# Selected configuration interaction with a rigorous bound on everything left out: 4 electrons in 4 orbitals of the molecule C₂H₈BN (SMILES BNCC) with its B–N bond stretched to 1.95 Å

The molecule C₂H₈BN (SMILES BNCC, with its heavy atoms numbered from the left), with its B–N bond stretched from 1.38 to 1.95 Å. Bond lengths in Å: B–H5 1.17. We keep 4 electrons in 4 localized RHF/6-31G orbitals, and freeze the other 28. Filled in the mean field: 1 = σ(B–H5), 2 = p(N). Empty: 3 = p(B), 4 = σ*(B–H5). The exchange integrals (pq|pq) listed below are rounded up, to keep the repulsion positive.

H = Σ h_pq E_pq + ½ Σ (pq|rs) (E_pq E_rs − δ_qr E_ps), where E_pq = a†_p↑ a_q↑ + a†_p↓ a_q↓. It is defined by these rounded integrals, in units of 10 millihartree, with h_pq = h_qp and (pq|rs) = (qp|rs) = (rs|pq). Any others are zero.
h11 = −168, h22 = −138, h33 = −117, h44 = −86, h14 = −1, h23 = 2
(11|11) = 64, (11|22) = 22, (11|33) = 40, (11|44) = 60, (22|22) = 59, (22|33) = 29, (22|44) = 23, (33|33) = 46, (33|44) = 40, (44|44) = 60
(12|12) = 1, (13|13) = 4, (14|14) = 15, (23|23) = 5, (24|24) = 1, (34|34) = 3
(11|14) = −5, (11|23) = 4, (22|14) = 3, (22|23) = −10, (33|14) = 7, (33|23) = 4, (44|14) = −6, (44|23) = 4
(12|13) = 1, (12|34) = 1, (13|24) = 1, (13|34) = 3, (14|23) = 1, (24|34) = 1

Proved bounds are rounded outwards, and the gaps between them come from the printed numbers. Means, estimates and other approximate numbers below are rounded one at a time, so a list of them can miss its exact total in the last digit, and one that shows as zero may just be small.

Let E be the lowest energy of 4 electrons with total spin 0. Diagonalizing H among a few configurations gives an upper bound, and second-order perturbation theory estimates what the others add. The aim is to turn that estimate into a lower bound, without using any matrix element between two of the others. Write n1 = E_11, T12 = E_12 + E_21 and so on.

## A cheap bound that depends only on the occupations

Let δn = n − (2, 2, 0, 0), and let X_pq be δn_p for p = q and T_pq for p < q. Let W = ½ Σ (pq|rs) X_pq X_rs, summed over p ≤ q and r ≤ s. Then H − W is a one-electron operator, which is h plus the mean field's Hartree potential, less its Hartree energy and the self-interaction ½ Σ (pr|rq) E_pq:
H − W = −428 − 38 δn1 − 9 δn2 − 8 δn3 + 40.5 δn4 − T14 − 8 T23
Completing the square on each T in W leaves a screened repulsion between the δn alone. Rounded, with its diagonal lowered until an exact Cholesky factorization shows that W − W′ is a sum of squares, it is
W′ = 29 δn1² + 18 δn2² + 19.5 δn3² + 26.5 δn4² + 32 δn1 δn2 + 39 δn1 δn3 + 54 δn1 δn4 + 35 δn2 δn3 + 33 δn2 δn4 + 40 δn3 δn4
Squaring a_p ± a_q and its adjoint shows that ±T_pq is at most n_p + n_q, at most 4 − n_p − n_q, and so at most 2. Bound each T in H − W by the first of these if the mean field puts fewer than two electrons in p and q, by the second if it puts more, and otherwise by 2. Then H ≥ M, where
M = −446 − 38 δn1 − 9 δn2 − 8 δn3 + 40.5 δn4 + W′

From here on, write the occupations in a row, and measure energies from that of the mean-field determinant 2200, which is −403. M is −43 there, so it is a poor bound by itself. But it is positive for most occupations, and only five of the 19 ways to occupy the orbitals with this spin have M ≤ 0:
2200: −43, 2110: −39.5, 2020: −31, 1210: −3.5, 1120: −3

## Completing the square on the coupling

Let P project on some chosen occupations, with all their spin couplings, and Q on the rest. Take an energy L below the M of all the rest, and let D = Q (M − L) Q and C = Q H P. Then
H − L = (D + C)† D⁻¹ (D + C) + Q (H − M) Q + [P (H − L) P − C† D⁻¹ C].
The first two terms are nonnegative, so E ≥ L whenever the small matrix in brackets is. That matrix is second-order perturbation theory, with M in its denominators in place of the true energies. In each round below, the matrix in brackets was checked to be positive in exact arithmetic, and the upper bound, which is the lowest eigenvalue of PHP rounded up, was checked too. We stop if the two bounds differ by less than 1 millihartree plus 12% of the upper bound's size. Start with P as the occupations just listed.

## Round 1

P has five states. The upper bound is −0.47, and the highest L that works is −2.72. The lowest eigenvector x of the matrix in brackets has its main weights of about 0.99 on 2200.
For the main occupations outside P, the table shows the length v of the part of Hx that has them, the mean energy H̄ of that part, and how much it lowers the energy of x in perturbation theory and in the bound. The table has up to ten of them, those for which its last column is largest.

| occupations | v | H̄ | M | v²/(H̄ − L) | v²/(M − L) |
| --- | --- | --- | --- | --- | --- |
| 2002 | 0.92 | 229.0 | 102 | 0.00 | 0.01 |
| 1201 | 0.10 | 95.0 | 37 | 0.00 | 0.00 |
| 1111 | 2.54 | 99.5 | 40.5 | 0.06 | 0.15 |
| 1021 | 0.40 | 189.0 | 49 | 0.00 | 0.00 |
| 0220 | 3.76 | 104.0 | 55 | 0.13 | 0.24 |
| 0202 | 14.89 | 164.0 | 120 | 1.33 | 1.81 |
| 0112 | 1.46 | 192.0 | 123.5 | 0.01 | 0.02 |
| 0022 | 1.06 | 257.0 | 132 | 0.00 | 0.01 |

Summed over everything outside P, with unrounded values, the energy of x is lowered by about 1.55 in perturbation theory and by 2.24 in the bound.
In the table, the difference is largest for 0220 and 0202, so move those into P.

## Round 2

P has seven states. The upper bound is −1.93, and the highest L that works is −2.15. The lowest eigenvector x of the matrix in brackets has its main weights of about 0.97 on 2200.

Summed over everything outside P, with unrounded values, the energy of x is lowered by about 0.10 in perturbation theory and by 0.22 in the bound.
The two bounds are now close, so stop here.

## Result

So −405.15 ≤ E ≤ −404.93 is proved for this Hamiltonian. The window is 0.22 wide (about 2.2 millihartree), against the 1.93 by which the upper bound lies below the mean-field determinant. Diagonalizing in floating point gives E ≈ −405.03, which isn't part of the proof.

# The same method for 3 electrons in 4 orbitals of HBe···H···H with H1 1.29 Å from Be and 2.07 Å from H4

The reacting complex HBe···H···H, with H1 1.29 Å from Be and 2.07 Å from H4, in a straight line. We keep 3 electrons in 4 localized ROHF/6-31G* orbitals of the doublet, and freeze the other 4. Filled in the mean field: 1 = σ(H1–Be). Half filled: 2 = s(H4). Empty: 3 = p(Be), 4 = σ*(H1–Be). The exchange integrals (pq|pq) listed below are rounded up, to keep the repulsion positive.

H = Σ h_pq E_pq + ½ Σ (pq|rs) (E_pq E_rs − δ_qr E_ps), where E_pq = a†_p↑ a_q↑ + a†_p↓ a_q↓. It is defined by these rounded integrals, in millihartree, with h_pq = h_qp and (pq|rs) = (qp|rs) = (rs|pq). Any others are zero.
h11 = −1281, h22 = −932, h33 = −657, h44 = −503, h12 = −3, h14 = −146, h24 = −6
(11|11) = 571, (11|22) = 233, (11|33) = 327, (11|44) = 533, (22|22) = 623, (22|33) = 153, (22|44) = 218, (33|33) = 365, (33|44) = 326, (44|44) = 537
(12|12) = 10, (13|13) = 29, (14|14) = 126, (23|23) = 1, (24|24) = 3, (34|34) = 30
(11|12) = −36, (11|14) = 107, (11|24) = 2, (22|12) = 39, (22|14) = 38, (22|24) = −21, (33|12) = −22, (33|14) = −29, (33|24) = 12, (44|12) = −33, (44|14) = 119, (44|24) = 1
(12|14) = −2, (12|24) = −2, (13|23) = −4, (13|34) = −26, (14|24) = −12, (23|34) = 4

Let E be the lowest energy of 3 electrons with total spin 1/2.

## A cheap bound that depends only on the occupations

Let δn = n − (2, 1, 0, 0), and let X_pq be δn_p for p = q and T_pq for p < q. Let W = ½ Σ (pq|rs) X_pq X_rs, summed over p ≤ q and r ≤ s. Then H − W is a one-electron operator, which is h plus the mean field's Hartree potential, less its Hartree energy and the self-interaction ½ Σ (pr|rq) E_pq:
H − W = −2629 − 274 δn1 − 161.5 δn2 − 62.5 δn3 + 433 δn4 − 29.5 T12 + 7 T14 − 14 T24
Completing the square on each T in W leaves a screened repulsion between the δn alone. Rounded, with its diagonal lowered until an exact Cholesky factorization shows that W − W′ is a sum of squares, it is
W′ = 172.5 δn1² + 199 δn2² + 146.5 δn3² + 152.5 δn4² + 366 δn1 δn2 + 260 δn1 δn3 + 306 δn1 δn4 + 278 δn2 δn3 + 340 δn2 δn4 + 266 δn3 δn4
Squaring a_p ± a_q and its adjoint shows that ±T_pq is at most n_p + n_q, at most 4 − n_p − n_q, and so at most 2. Bound each T in H − W by the first of these if the mean field puts fewer than two electrons in p and q, by the second if it puts more, and otherwise by 2. Then H ≥ M, where
M = −2686.5 − 244.5 δn1 − 146 δn2 − 62.5 δn3 + 419 δn4 + W′

From here on, write the occupations in a row, and measure energies from that of the mean-field determinant 2100, which is −2467. M is −219.5 there, so it is a poor bound by itself. But it is positive for most occupations, and only three of the 16 ways to occupy the orbitals with this spin have M ≤ 0:
2100: −219.5, 2010: −68.5, 1200: −115.5

## Completing the square on the coupling

In each round below, the matrix in brackets was checked to be positive in exact arithmetic, and the upper bound, which is the lowest eigenvalue of PHP rounded up, was checked too. Start with P as the occupations just listed.

## Round 1

P has three states. The upper bound is 0.0, and the highest L that works is −15.6. The lowest eigenvector x of the matrix in brackets has its main weights of about 1.00 on 2100.

| occupations | v | H̄ | M | v²/(H̄ − L) | v²/(M − L) |
| --- | --- | --- | --- | --- | --- |
| 2001 | 0.0 | 913 | 357 | 0.0 | 0.0 |
| 1101 | 2.4 | 616 | 463 | 0.0 | 0.0 |
| 1020 | 4.0 | 862 | 293.5 | 0.0 | 0.1 |
| 1002 | 12.0 | 1657 | 1064.5 | 0.1 | 0.1 |
| 0201 | 1.8 | 1156 | 580 | 0.0 | 0.0 |
| 0120 | 29.0 | 891 | 380.5 | 0.9 | 2.1 |
| 0102 | 126.0 | 1499 | 1183.5 | 10.5 | 13.2 |

Summed over everything outside P, with unrounded values, the energy of x is lowered by about 11.5 in perturbation theory and by 15.6 in the bound.
In the table, the difference is largest for 0120 and 0102, so move those into P.

## Round 2

P has five states. The upper bound is −11.2, and the highest L that works is −11.7. The lowest eigenvector x of the matrix in brackets has its main weights of about 0.99 on 2100.

Summed over everything outside P, with unrounded values, the energy of x is lowered by about 0.2 in perturbation theory and by 0.4 in the bound.
The two bounds are now close, so stop here.

## Result

So −2478.7 ≤ E ≤ −2478.2 is proved for this Hamiltonian. The window is 0.5 millihartree wide, against the 11.2 by which the upper bound lies below the mean-field determinant. Diagonalizing in floating point gives E ≈ −2478.5, which isn't part of the proof.

# The same method for 5 electrons in 6 orbitals of CuCl₄²⁻

CuCl₄²⁻, square planar at the metal. It lies in the xy plane. We keep 5 electrons in 6 localized ROHF/def2-SVP orbitals of the doublet, and freeze the other 94. Filled in the mean field: 1 = dyz(Cu), 2 = dxz(Cu). Half filled: 3 = dx²−y²(Cu). Empty: 4 = outer dyz(Cu), 5 = outer dxz(Cu), 6 = outer dx²−y²(Cu). Outer orbitals lie beyond the valence shells. The exchange integrals (pq|pq) listed below are rounded up, to keep the repulsion positive.

H = Σ h_pq E_pq + ½ Σ (pq|rs) (E_pq E_rs − δ_qr E_ps), where E_pq = a†_p↑ a_q↑ + a†_p↓ a_q↓. It is defined by these rounded integrals, in units of 5 millihartree, with h_pq = h_qp and (pq|rs) = (qp|rs) = (rs|pq). Any others are zero.
h11 = −864, h22 = −864, h33 = −821, h44 = −265, h55 = −265, h66 = −195, h14 = 181, h25 = 181, h36 = 179
(11|11) = 214, (11|22) = 198, (11|33) = 190, (11|44) = 124, (11|55) = 118, (11|66) = 116, (22|22) = 214, (22|33) = 190, (22|44) = 118, (22|55) = 124, (22|66) = 116, (33|33) = 199, (33|44) = 113, (33|55) = 113, (33|66) = 118, (44|44) = 97, (44|55) = 89, (44|66) = 88, (55|55) = 97, (55|66) = 88, (66|66) = 93
(12|12) = 9, (13|13) = 8, (14|14) = 25, (15|15) = 3, (16|16) = 3, (23|23) = 8, (24|24) = 3, (25|25) = 25, (26|26) = 3, (34|34) = 2, (35|35) = 2, (36|36) = 22, (45|45) = 4, (46|46) = 4, (56|56) = 4
(11|14) = −50, (11|25) = −45, (11|36) = −46, (22|14) = −45, (22|25) = −50, (22|36) = −46, (33|14) = −44, (33|25) = −44, (33|36) = −50, (44|14) = −15, (44|25) = −15, (44|36) = −17, (55|14) = −15, (55|25) = −15, (55|36) = −17, (66|14) = −15, (66|25) = −15, (66|36) = −17
(12|15) = −3, (12|24) = −3, (12|45) = 3, (13|16) = −2, (13|34) = −3, (13|46) = 3, (14|25) = 20, (14|36) = 19, (15|24) = 2, (16|34) = 2, (23|26) = −2, (23|35) = −3, (23|56) = 3, (25|36) = 19, (26|35) = 2

Let E be the lowest energy of 5 electrons with total spin 1/2.

## A cheap bound that depends only on the occupations

Let δn = n − (2, 2, 1, 0, 0, 0), and let X_pq be δn_p for p = q and T_pq for p < q. Let W = ½ Σ (pq|rs) X_pq X_rs, summed over p ≤ q and r ≤ s. Then H − W is a one-electron operator, which is h plus the mean field's Hartree potential, less its Hartree energy and the self-interaction ½ Σ (pr|rq) E_pq:
H − W = −2414 + 19 δn1 + 19 δn2 + 17.5 δn3 + 264.5 δn4 + 264.5 δn5 + 322.5 δn6 − 17.5 T14 − 17.5 T25 − 19.5 T36
Completing the square on each T in W leaves a screened repulsion between the δn alone. Rounded, with its diagonal lowered until an exact Cholesky factorization shows that W − W′ is a sum of squares, it is
W′ = 52 δn1² + 52 δn2² + 42 δn3² + 41.5 δn4² + 41.5 δn5² + 39.5 δn6² + 94 δn1 δn2 + 84 δn1 δn3 + 88 δn1 δn4 + 82 δn1 δn5 + 80 δn1 δn6 + 84 δn2 δn3 + 82 δn2 δn4 + 88 δn2 δn5 + 80 δn2 δn6 + 74 δn3 δn4 + 74 δn3 δn5 + 79 δn3 δn6 + 76 δn4 δn5 + 75 δn4 δn6 + 75 δn5 δn6
Squaring a_p ± a_q and its adjoint shows that ±T_pq is at most n_p + n_q, at most 4 − n_p − n_q, and so at most 2. Bound each T in H − W by the first of these if the mean field puts fewer than two electrons in p and q, by the second if it puts more, and otherwise by 2. Then H ≥ M, where
M = −2503.5 + 19 δn1 + 19 δn2 − 2 δn3 + 264.5 δn4 + 264.5 δn5 + 303 δn6 + W′

From here on, write the occupations in a row, and measure energies from that of the mean-field determinant 221000, which is −2331. M is −172.5 there, so it is a poor bound by itself. But it is positive for most occupations, and only three of the 126 ways to occupy the orbitals with this spin have M ≤ 0:
221000: −172.5, 212000: −183.5, 122000: −183.5

## Completing the square on the coupling

In each round below, the matrix in brackets was checked to be positive in exact arithmetic, and the upper bound, which is the lowest eigenvalue of PHP rounded up, was checked too. Start with P as the occupations just listed.

## Round 1

P has three states. The upper bound is 0.00, and the highest L that works is −11.55. The lowest eigenvector x of the matrix in brackets has its main weights of about 1.00 on 221000.

| occupations | v | H̄ | M | v²/(H̄ − L) | v²/(M − L) |
| --- | --- | --- | --- | --- | --- |
| 211010 | 4.24 | 280.5 | 78.5 | 0.06 | 0.20 |
| 210011 | 25.57 | 691.3 | 391 | 0.93 | 1.62 |
| 202001 | 2.00 | 366.0 | 131 | 0.01 | 0.03 |
| 201200 | 3.00 | 605.0 | 364.5 | 0.01 | 0.02 |
| 201020 | 25.00 | 625.0 | 340.5 | 0.98 | 1.78 |
| 121100 | 4.24 | 280.5 | 78.5 | 0.06 | 0.20 |
| 120101 | 25.57 | 691.3 | 391 | 0.93 | 1.62 |
| 111110 | 38.16 | 659.9 | 335.5 | 2.17 | 4.20 |
| 022001 | 2.00 | 366.0 | 131 | 0.01 | 0.03 |
| 021200 | 25.00 | 625.0 | 340.5 | 0.98 | 1.78 |

Summed over everything outside P, with unrounded values, the energy of x is lowered by about 6.19 in perturbation theory and by 11.55 in the bound.
In the table, the difference is largest for 210011, 201020, 120101, 111110 and 021200, so move those into P.

## Round 2

P has 14 states. The upper bound is −5.36, and the highest L that works is −6.72. The lowest eigenvector x of the matrix in brackets has its main weights of about 0.99 on 221000.

| occupations | v | H̄ | M | v²/(H̄ − L) | v²/(M − L) |
| --- | --- | --- | --- | --- | --- |
| 220001 | 4.07 | 340.0 | 135 | 0.05 | 0.12 |
| 211010 | 5.52 | 278.1 | 78.5 | 0.11 | 0.36 |
| 202001 | 2.15 | 366.0 | 131 | 0.01 | 0.03 |
| 200021 | 5.65 | 1056.0 | 658 | 0.03 | 0.05 |
| 121100 | 5.52 | 278.1 | 78.5 | 0.11 | 0.36 |
| 110111 | 9.54 | 1090.6 | 653 | 0.08 | 0.14 |
| 101120 | 8.98 | 1025.8 | 603.5 | 0.08 | 0.13 |
| 022001 | 2.15 | 366.0 | 131 | 0.01 | 0.03 |
| 020201 | 5.65 | 1056.0 | 658 | 0.03 | 0.05 |
| 011210 | 8.98 | 1025.8 | 603.5 | 0.08 | 0.13 |

Summed over everything outside P, with unrounded values, the energy of x is lowered by about 0.68 in perturbation theory and by 1.55 in the bound.
In the table, the difference is largest for 220001, 211010, 121100, 110111, 101120 and 011210, so move those into P.

## Round 3

P has 28 states. The upper bound is −5.70, and the highest L that works is −5.95. The lowest eigenvector x of the matrix in brackets has its main weights of about 0.99 on 221000.

Summed over everything outside P, with unrounded values, the energy of x is lowered by about 0.13 in perturbation theory and by 0.24 in the bound.
The two bounds are now close, so stop here.

## Result

So −2336.95 ≤ E ≤ −2336.70 is proved for this Hamiltonian. The window is 0.25 wide (about 1.3 millihartree), against the 5.7 by which the upper bound lies below the mean-field determinant. Diagonalizing in floating point gives E ≈ −2336.83, which isn't part of the proof.